Weighted clusters for the spin-1 Heisenberg model on the J₁–J₂ pyrochlore lattice, J = (1, 0.8)

Spins 1 sit on the infinite J₁–J₂ pyrochlore lattice. Its 3D cell has four sites (A1 to A4), and A2(0,0,1) is A2 shifted by (0,0,1) cells. Each cell's 36 bonds form two symmetry classes:
class 1, J₁ = 1: A1–A2, A1–A2(0,0,1), A1–A3, A1–A3(1,0,0), A1–A4, A1–A4(0,1,0), A2–A3(1,0,0), A2–A3(0,0,−1), A2–A4(0,1,0), A2–A4(0,0,−1), A3–A4, A3–A4(−1,1,0) (first neighbours, making a connected net)
class 2, J₂ = 0.8: A1–A2(−1,0,0), A1–A2(0,−1,0), A1–A2(1,0,1), A1–A2(0,1,1), A1–A3(0,1,0), A1–A3(0,0,−1), A1–A3(1,−1,0), A1–A3(1,0,1), A1–A4(1,0,0), A1–A4(0,0,−1), A1–A4(−1,1,0), A1–A4(0,1,1), A2–A3, A2–A3(0,1,0), A2–A3(1,0,−1), A2–A3(1,−1,−1), A2–A4, A2–A4(1,0,0), A2–A4(0,1,−1), A2–A4(−1,1,−1), A3–A4(−1,0,0), A3–A4(0,1,0), A3–A4(−1,0,−1), A3–A4(0,1,1) (second neighbours, making a connected net)
H = Σ J Sᵢ·Sⱼ counts each bond once, with ħ = 1. Bound the ground-state energy per site, e.

Bounds are rounded outwards (lower ones down, upper ones up), and a tiny safety margin can shift even round values. Unless stated otherwise, gaps and percentages come from the printed numbers.

Let c₁, c₂ be the means of ⟨S·S⟩ over each class. Then e = 3c₁ + 4.8 c₂. Adding angular momenta shows 3c₂ ≥ −3 on a triangle (A1, A2(−1,0,0), A3(0,0,−1)) and 4c₁ + 2c₂ ≥ −4 on a tetrahedron (A1, A2, A3, A4). Multiplying by 1.1 and 0.75 and summing gives e ≥ −6.3000.

Any state bounds e from above. These repeat a unit along the given cell vectors, perhaps with commuting or disjoint gates on top, so that interval arithmetic can evaluate them on the infinite lattice.
optimized unit | repeated by | e ≤
16 unentangled spins | (2,−2,2) (1,0,0) (0,1,1) | −2.6769
16 spins with 144 commuting gates exp(−iθSᶻSᶻ), one a bond, in local axes | (2,−2,2) (1,0,0) (0,1,1) | −2.9319
one 10-site and one 6-site cluster | (2,−2,2) (1,0,0) (0,1,1) | −2.7624
one 10-site and one 6-site cluster joined by five 3-site gates | (2,−2,2) (1,0,0) (0,1,1) | −2.8054

For Anderson's cluster bound, spread one cell's total couplings, 12 for c₁ and 19.2 for c₂, over the matching terms in a cluster, to make an operator W. Averaged over its symmetry copies, ⟨W⟩ = 4e in the ground state, so e ≥ λ/4 for its lowest eigenvalue λ. The weights can be tuned, and other terms added with weights that cancel over equivalent places, since neither changes that average. These are six of 50 clusters tried with tuned weights, each the best trade-off of bound and simplicity in its size range, except IV, picked as a weaker contrast:
I, A1 with three of its 18 neighbours: A1, A2, A3, A4
II, a tetrahedron with one of its 37 neighbours: A1, A2, A3, A4, A1(0,0,1)
III, a triangle with four of its 33 neighbours: A1, A2, A4, A3, A3(1,0,0), A2(0,−1,0), A4(0,0,−1)
IV, A1 with six of its 18 neighbours: A1, A2, A3, A4, A2(0,0,1), A3(1,0,0), A4(0,1,0)
V, a triangle with five of its 33 neighbours: A1, A2, A4, A1(0,−1,−1), A3, A3(1,0,0), A2(−1,0,0), A4(1,0,0)
VI, a class-1 tetrahedron with six of its 36 neighbours: A1, A2, A3(1,0,0), A4(0,1,0), A3, A4, A1(1,0,0), A1(0,1,0), A3(0,1,0), A4(1,0,0)

The table has certified lower bounds on e, with the number of free weights in brackets. The gap is from a row's best bound to the best trial state's energy, relative to that energy's magnitude, 2.9319.
cluster | sites | bonds by class | equal weights | tuned weights | added pair terms | added four-site terms | gap | seconds
I | 4 | 4+2 | −7.9501 | −6.2277 (2) | −5.9757 (4) | none free | 104% | 0.1
II | 5 | 4+4 | −6.9852 | −5.5669 (3) | −5.4182 (6) | none free | 85% | 0.2
III | 7 | 8+8 | −5.7110 | −4.6735 (7) | −4.5708 (14) | −4.5424 (22) | 55% | 0.6
IV | 7 | 12+6 | −5.7471 | −5.5534 (1) | −5.5303 (2) | none free | 89% | 0.3
V | 8 | 8+9 | −5.4012 | −4.5019 (7) | −4.2455 (18) | −4.2362 (25) | 44% | 2
VI | 10 | 15+12 | −5.7851 | −4.2999 (4) | −4.2868 (8) | not run | 46% | 26
On V, tuned weights close 36% of the gap from −5.4012, added pair terms 10% and added four-site terms 0.38%.

Number the sites of VI from 1 to 10. Each row's terms share its weight evenly.
for | terms | equal weight | mean in a ground state of that W | tuned weight
c₁ | 1–2, 2–3, 2–4 | 2.4 | 0.792 | 6.19
c₁ | 1–3, 1–4, 3–4 | 2.4 | 0.456 | 0.14
c₁ | 1–5, 1–6, 3–7, 3–10, 4–8, 4–9 | 4.8 | −0.778 | 2.56
c₁ | 5–6, 7–10, 8–9 | 2.4 | 0.613 | 3.11
c₂ | 1–9, 1–10, 3–6, 3–8, 4–5, 4–7 | 9.6 | −1.424 | 4.2
c₂ | 2–5, 2–6, 2–7, 2–8, 2–9, 2–10 | 9.6 | −1.063 | 15
Equal weights let c₁ be −0.778 on 1–5 but 0.792 on the equivalent 1–2. Tuning gives these two terms the weights 0.43 and 2.1, and both means become −0.123 in a mixture of the tuned W's lowest states. For total Sᶻ = 1, 2, 3, 4, 5, W's lowest levels are −17.2028, −17.2028, −17.2028, −17.1975, −16.8766, and no other sector goes below the least of them. With these rounded weights, interval Cholesky factorization proves W ≥ −17.2028, so e ≥ −4.3007. The table's −4.2999 comes from a separate certificate, with the weights tuned to seven decimals.

That optimum still tells apart operators that the lattice makes equivalent. Added terms equalize the sets (a) and (b) in turn.
set | added terms | mean just before its turn | weight
(a) | (S·S)² on 1–2, 2–3, 2–4 | 1.303 | −0.06
(a) | (S·S)² on 1–3, 1–4, 3–4 | 1.378 | 0.26
(a) | (S·S)² on 1–5, 1–6, 3–7, 3–10, 4–8, 4–9 | 1.373 | 0.33
(a) | (S·S)² on 5–6, 7–10, 8–9 | 1.250 | −0.53
(b) | (S·S)² on 1–9, 1–10, 3–6, 3–8, 4–5, 4–7 | 1.729 | −0.47
(b) | (S·S)² on 2–5, 2–6, 2–7, 2–8, 2–9, 2–10 | 1.797 | 0.47
The six earlier weights are now 6.27, 0.32, 2.66, 2.75, 3.65, 15.55. With this rounding, W ≥ −17.1488, so e ≥ −4.2872, a gain of 0.0135. With unrounded weights, the two steps bring 68% and 32% of the gain. The table's −4.2868 comes from a separate certificate, with the weights tuned to seven decimals.

The best lower bound is the table's entry for V with added four-site terms, whose certificate isn't printed. So −4.2362 ≤ e ≤ −2.9319, which is 0.2550 to 1.5593 below the unentangled state's −2.6769.
uncertified mean | optimum of cluster V | best trial state | difference × coefficient in e
c₁ | −0.3091 | −0.1741 | 0.4050
c₂ | −0.6893 | −0.5020 | 0.8990
The last column adds up to 1.3040, which differs from cluster V's gap of 1.3043 owing to rounding.

Retuning cluster V, without added terms, at other values of J₂ gives these bounds, beside its uncertified means:
J₂ | e ≥ | c₁ | c₂
0.2 | −2.2675 | −0.66 | −0.24
0.4 | −2.8085 | −0.44 | −0.62
0.6 | −3.6101 | −0.35 | −0.71
1 | −5.4449 | −0.23 | −0.79
1.2 | −6.4034 | −0.21 | −0.80
1.6 | −8.3580 | −0.15 | −0.82
Used as a trial state at another J₂, the original ground state has energy e + (6c₂)(J₂ − 0.8), which can't be below that row's bound. Since e ≤ −2.9319, J₂ = 1.6 gives c₂ ≥ (−8.3580 + 2.9319)/4.8 ≥ −1.131 and J₂ = 0.2 gives c₂ ≤ (−2.2675 + 2.9319)/(−3.6) ≤ −0.184.